A bulk donor with Rashba coupling, in an in-plane Zeeman field

In effective atomic units, H = ½p² + (σ_xp_y − σ_yp_x) − σ_x − 1/r, with Pauli matrices σ. Enclose E, the lowest level with odd parity under x → −x combined with σ_x and even parity in z, in the 3D continuum.

Bounds are rounded outwards (lower ones down, upper ones up). Gaps and percentages come from the printed numbers.

Without the attraction, H₀ has the lowest band ½p² − √((p_y − 1)² + p_x²). At its minimum the spin lies along the field, and the energy is E₀ = −1²/2 − 1 = −1.5. Below, a label (m, spin) stands for its normalized projection on the mirror sector, so that m = 0 with ↑ has the spinor (|↑⟩ − |↓⟩)/√2.

Absorbing the coupling into a matrix gauge field costs at most (1 + 1)/2, so the diamagnetic inequality gives E ≥ −0.5 − 1 − 1 = −2.5. Giving 0.245p² to the attraction puts its lowest level in this sector, n = 1, at −0.5/0.49. Then the band of H₀ − 0.245p² starts at −1²/1.02 − 1 = −101/51. Together, E ≥ −3.0009. From above, the trial function e^(−λr) with nℓ, m, spin = 1s, 0, ↑ has ⟨H⟩ = 0.5λ² − λ + 1, and λ = 1 gives E ≤ 0.5.

To prove E ≥ ε, show that H − ε has no negative eigenvalue. For a share t of the kinetic energy, write H − ε = [t(p² + λ²)/2 − 1/r] + W. The bracket is diagonal in the Sturmians, which are Coulomb functions with the common exponent λ and ⟨1/r⟩ = 1. Its entries are tλn − 1, with n = radial nodes + ℓ + 1, so only the first few are negative. If W ≥ 0, then W ≥ WP(PWP)⁻¹PW for any projector P (Aronszajn), and with P on a few Sturmians that leaves a finite matrix. For one function φ, with w = ⟨s, Wφ⟩ on each Sturmian s, the determinant changes sign, so that one negative eigenvalue is lifted, if ⟨φ, Wφ⟩ + Σw²/(tλn − 1) < 0. Sturmians left out of a table have w = 0.

Take t = 0.33, λ = 1.8 and ε = −2.29. Then the band of H₀ − 0.165p² starts at −1²/1.34 − 1 = −117/67. That is at least ε + tλ²/2 = −1.7554, so W ≥ 0. For the single Sturmian φ with nℓ, m, spin = 1s, 0, ↑,
  Wφ = [1.206/r + 0.67 + (σ_xp_y − σ_yp_x) − σ_x]φ.
The table has each operator's element between s and φ at λ = 1. By scaling, w is their sum with the weights 0.67/1.8 ≈ 0.37222, 1 and −1/1.8 ≈ −0.55556, plus 1.206 for s = φ.
s (nℓ, m, spin) | overlap | σ_xp_y − σ_yp_x | σ_x | w | tλn − 1 | w²/(tλn − 1)
1s, 0, ↑ | 1 | 0 | −1 | 2.134 | −0.406 | −11.22
2s, 0, ↑ | −√2/2 | 0 | √2/2 | −0.6560 | 0.188 | 2.289
2p, 1, ↓ | 0 | −1 | 0 | −1.000 | 0.188 | 5.319
The last column and ⟨φ, Wφ⟩ = 2.134 add up to −1.5 < 0. That lifts the bracket's only negative entry, so E ≥ −2.29.

Now P takes all Sturmians with n ≤ N. The upper bound is Rayleigh–Ritz's in the same shells, with its own λ, and both are checked in interval arithmetic.
N | functions | λ | t | lower | upper | gap/binding | seconds, given λ
1 | 1 | 1.7 | 0.35 | −2.28 | 0.5 | 15 | 0.009
2 | 4 | 1.5 | 0.28 | −2.01 | −1.20 | 4.3 | 0.01
3 | 10 | 1.5 | 0.21 | −1.87 | −1.50 | 1.9 | 0.01
5 | 35 | 1.2 | 0.185 | −1.748 | −1.657 | 0.48 | 0.02
7 | 84 | 1.2 | 0.154 | −1.704 | −1.6839 | 0.11 | 0.03
10 | 220 | 1.2 | 0.146 | −1.69068 | −1.68958 | 0.0058 | 0.1
14 | 560 | 1.2 | 0.14 | −1.690003 | −1.689982 | 1.1e-4 | 0.5
The binding energy obeys 0.189982 ≤ E₀ − E ≤ 0.190003, and relative gaps use its lower end. The earlier lower bounds fall short of the best upper one by 426% (diamagnetic inequality), 690% (shared kinetic energy) and 316% (one-function projection).

Perturbation theory from −1/2 adds 1 at first order, and −1 (ℓ = 1) at second order. Its total, −0.50, is above the best upper bound by 626% of the binding energy.

Keeping only the lowest angular momenta, at N = 10 and the same λ, with t searched afresh:
max ℓ | its weight in ψ at N = 14 (uncertified) | lower | upper
0 | 0.0144 | −2.26 | 0.5
1 | 0.2262 | −2.02 | −1.21
2 | 0.3142 | −1.87 | −1.52
3 | 0.2289 | −1.785 | −1.627
4 | 0.1235 | −1.743 | −1.664

The best Ritz function's moments (uncertified), with the first trial's in brackets, are ⟨1/r⟩ ≈ 0.393 (1.00), ⟨r⟩ ≈ 3.28 (1.50), ⟨σ_xp_y − σ_yp_x⟩ ≈ −1.11 (0) and ⟨σ_x⟩ ≈ 0.940 (−1.00).

Other levels, bounded the same way:
sector | level | lower | upper | level − E ≥ | ≤
even mirror parity, even in z | 1 | −2.08848 | −2.08847 | −0.39850 | −0.39846
even mirror parity, odd in z | 1 | −1.64161 | −1.64070 | 0.04837 | 0.04931

Varying a factor on the coupling:
factor | E₀ | binding at least | at most
0.3 | −1.045 | 0.13214 | 0.13215
0.7 | −1.245 | 0.16024 | 0.16026
1 | −1.5 | 0.18998 | 0.19001
1.4 | −1.98 | 0.2343 | 0.2356